Temple's inequality by Wick ordering in two dimensions

(a) A particle in two dimensions has H = −∇² + V with V = 2x⁴ − x²y²/10 + y⁴/4 + x² + xy/4 + y² (ħ²/2m = 1). E₀ is its lowest energy. Enclose E₀ from the mean and variance of H in a Gaussian.
(b) As in (a), with V = 2x⁴ − x²y²/4 + y⁴/4 + x² + xy/4 + y².
(c) As in (a), with V = 2x⁴ − x²y² + y⁴/4 + x² + xy/4 + y².

Bounds are rounded outwards (lower ones down, upper ones up), and energy variances are rounded up. Gaps and percentages come from the rounded numbers as printed.

(a) The ground state is unchanged by every reversal of coordinates that keeps V; let E₁ be the next such level. With V₀ = 9x²/4 + 9y²/4,
  V − V₀ = 2(x² − y²/20 − 5/16)² + (49/200)(y² − 75/28)² + (1/10)(xy + 5/4)² − 135/64
V₀'s first such excited state is the one that grows as x² times its Gaussian, at 3/2 + 3/2 + 3 + 3 = 9, so E₁ ≥ 9 − 135/64 > 34/5 = ρ. If E₁ ≥ ρ, then (H − E₀)(H − ρ) ≥ 0, so a state of mean energy η < ρ and variance σ² gives Temple's bounds η − σ²/(ρ − η) ≤ E₀ ≤ η.

If a Gaussian φ² gives x the variance α, the Wick powers :x²: = x² − α, :x³: = x³ − 3αx and :x⁴: = x⁴ − 6αx² + 3α² are orthogonal, with ⟨(:xⁿ:)²⟩ = n!αⁿ. Mixed powers are their products. In them, the constant term of Hφ/φ is η and the rest gives σ².

Take φ = e^(−x² − y²/2), with variances (1/4, 1/2). Then
  Hφ/φ = 2x⁴ − x²y²/10 + y⁴/4 − 3x² + xy/4 + 3
    = 2:x⁴: − (1/10):x²y²: + (1/4):y⁴: − (1/20):x²: + (1/4):xy: + (29/40):y²: + 14/5
  σ² = 2²(3/32) + (1/10)²(1/16) + (1/4)²(3/2) + (1/20)²(1/8) + (1/4)²(1/8) + (29/40)²(1/2) ≤ 0.741
with 51% of that from :x⁴:. So η = 14/5 and E₀ ≥ 14/5 − 0.741/(34/5 − 14/5) = 10459/4000 > 2.614.

Take φ = e^(−x² − 5y²/8), with variances (1/4, 2/5). Then
  Hφ/φ = 2x⁴ − x²y²/10 + y⁴/4 − 3x² + xy/4 − 9y²/16 + 13/4
    = 2:x⁴: − (1/10):x²y²: + (1/4):y⁴: − (1/25):x²: + (1/4):xy: + (1/80):y²: + 69/25
  σ² = 2²(3/32) + (1/10)²(1/25) + (1/4)²(384/625) + (1/25)²(1/8) + (1/4)²(1/10) + (1/80)²(8/25) ≤ 0.421
with 89% of that from :x⁴:. So η = 69/25 and E₀ ≥ 69/25 − 0.421/(34/5 − 69/25) = 53647/20200 > 2.655.

So 2.655 ≤ E₀ ≤ 2.760, a gap of 3.8% of the zero-point energy. Numerically (uncertified) E₀ ≈ 2.7380. On the same scale the lower bounds 2.614 and 2.655 miss it by 4.5% and 3.0%, and the upper bounds 2.800 and 2.760 by 2.3% and 0.80%.

(b) With V₀ = 9x²/4 + 9y²/4,
  V − V₀ = 2(x² − y²/8 − 5/16)² + (7/32)(y² − 45/14)² + (1/4)(xy + 1/2)² − 141/56
V₀'s first such excited state is the one that grows as x² times its Gaussian, at 3/2 + 3/2 + 3 + 3 = 9, so E₁ ≥ 9 − 141/56 > 32/5 = ρ.

Take φ = e^(−x² − y²/2), with variances (1/4, 1/2). Then
  Hφ/φ = 2x⁴ − x²y²/4 + y⁴/4 − 3x² + xy/4 + 3
    = 2:x⁴: − (1/4):x²y²: + (1/4):y⁴: − (1/8):x²: + (1/4):xy: + (11/16):y²: + 89/32
  σ² = 2²(3/32) + (1/4)²(1/16) + (1/4)²(3/2) + (1/8)²(1/8) + (1/4)²(1/8) + (11/16)²(1/2) ≤ 0.719
with 52% of that from :x⁴:. So η = 89/32 and E₀ ≥ 89/32 − 0.719/(32/5 − 89/32) > 2.582.

Take φ = e^(−x² − 2y²/3), with variances (1/4, 3/8). Then
  Hφ/φ = 2x⁴ − x²y²/4 + y⁴/4 − 3x² + xy/4 − 7y²/9 + 10/3
    = 2:x⁴: − (1/4):x²y²: + (1/4):y⁴: − (3/32):x²: + (1/4):xy: − (5/18):y²: + 2111/768
  σ² = 2²(3/32) + (1/4)²(9/256) + (1/4)²(243/512) + (3/32)²(1/8) + (1/4)²(3/32) + (5/18)²(9/32) ≤ 0.436
with 86% of that from :x⁴:. So η = 2111/768 and E₀ ≥ 2111/768 − 0.436/(32/5 − 2111/768) > 2.629.

So 2.629 ≤ E₀ ≤ 2.749, a gap of 4.4% of the zero-point energy. Numerically (uncertified) E₀ ≈ 2.7221. On the same scale the lower bounds 2.582 and 2.629 miss it by 5.1% and 3.4%, and the upper bounds 2.782 and 2.749 by 2.2% and 0.99%.

(c) With V₀ = x² + y²,
  V − V₀ = 2(x² − y²/3)² + y⁴/36 + (1/3)(xy + 3/8)² − 3/64
V₀'s first such excited state is the one that grows as x² times its Gaussian, at 1 + 1 + 2 + 2 = 6, so E₁ ≥ 6 − 3/64 > 59/10 = ρ.

Take φ = e^(−x² − y²/2), with variances (1/4, 1/2). Then
  Hφ/φ = 2x⁴ − x²y² + y⁴/4 − 3x² + xy/4 + 3
    = 2:x⁴: − :x²y²: + (1/4):y⁴: − (1/2):x²: + (1/4):xy: + (1/2):y²: + 43/16
  σ² = 2²(3/32) + (1/16) + (1/4)²(3/2) + (1/2)²(1/8) + (1/4)²(1/8) + (1/2)²(1/2) ≤ 0.696
with 54% of that from :x⁴:. So η = 43/16 and E₀ ≥ 43/16 − 0.696/(59/10 − 43/16) > 2.470.

Take φ = e^(−x² − 2y²/3), with variances (1/4, 3/8). Then
  Hφ/φ = 2x⁴ − x²y² + y⁴/4 − 3x² + xy/4 − 7y²/9 + 10/3
    = 2:x⁴: − :x²y²: + (1/4):y⁴: − (3/8):x²: + (1/4):xy: − (67/144):y²: + 2057/768
  σ² = 2²(3/32) + (9/256) + (1/4)²(243/512) + (3/8)²(1/8) + (1/4)²(3/32) + (67/144)²(9/32) ≤ 0.525
with 71% of that from :x⁴:. So η = 2057/768 and E₀ ≥ 2057/768 − 0.525/(59/10 − 2057/768) > 2.515.

So 2.515 ≤ E₀ ≤ 2.679, a gap of 6.2% of the zero-point energy. Numerically (uncertified) E₀ ≈ 2.6353. On the same scale the lower bounds 2.470 and 2.515 miss it by 6.3% and 4.6%, and the upper bounds 2.688 and 2.679 by 2.0% and 1.7%.